Onsager's bound for 120 ions in an anisotropic harmonic trap

120 classical point ions move in three dimensions, each of charge q = 1. A pair at distance r has the energy qq′/r, and the trap gives each particle (x² + y² + 4z²)/2. Enclose the lowest energy E₀.

Bounds are rounded outwards (lower ones down, upper ones up), and the balanced spring constants down. Gaps come from the printed bounds.

Onsager's idea is to smear each charge over a ball of radius a. By Newton's theorem that can only lower the repulsions, and it adds the self-energy 3q²/(5a). The result is a charged fluid, whose energy is convex in its density, so it can't lie below the fluid's equilibrium.

The fluid. A uniform ellipsoid with charge Q = 120 cancels the trap if its semi-axes have the product 3Q/6 = 60 and its depolarizing factors are 1/6, 1/6 and 2/3. The semi-axes X, Y, Z = 5.89134, 5.89134, 1.72872 balance spring constants of 0.99999, 0.99999, 3.99998, just below the true ones, which keeps the bound valid. Its energy is 0.9Q² R_F(X², Y², Z²) = 12960 × 0.22602618 ≈ 2929.299, with Carlson's elliptic integral.

Smearing also raises a particle's trap energy by (3/5)qa². The two costs are least at a³ = (1/2)q, when the ball has the fluid's density, and then total 0.9q²/a. So a = 0.7937, and with the unrounded a each particle costs 1.13393. Subtracting 136.072 gives E₀ ≥ 2793.22.

The best of 300 numerical descents gives 2793.22 ≤ E₀ ≤ 2795.37. Smearing adds 15.12 to each of its second moments Σqx², which the table compares with the fluid's.
axis | fluid's edge | farthest particle | fluid's moment | crystal's | smeared crystal's
x | 5.89 | 5.19 | 833.0 | 817.4 | 832.5
y | 5.89 | 5.20 | 833.0 | 816.9 | 832.0
z | 1.73 | 1.17 | 71.72 | 57.34 | 72.46

Overlapping balls account for 15.5% of the gap (uncertified, from unrounded values): 422 pairs within 1.59, the closest at 1.23. The rest is the smeared crystal's energy above the fluid's. Relative to the correlation energy, 133.9, by which the crystal undercuts the 2929.299 of the fluid, the gap is 1.6%. Other shapes, each at its best size, do no better:
smearing | lower bound | gap
hollow spheres | 2786.43 | 6.7%
Gaussian clouds | 2788.61 | 5.0%

By the virial theorem the trap holds a third of E₀, so in any ground state its energy is between 931.07 and 931.79.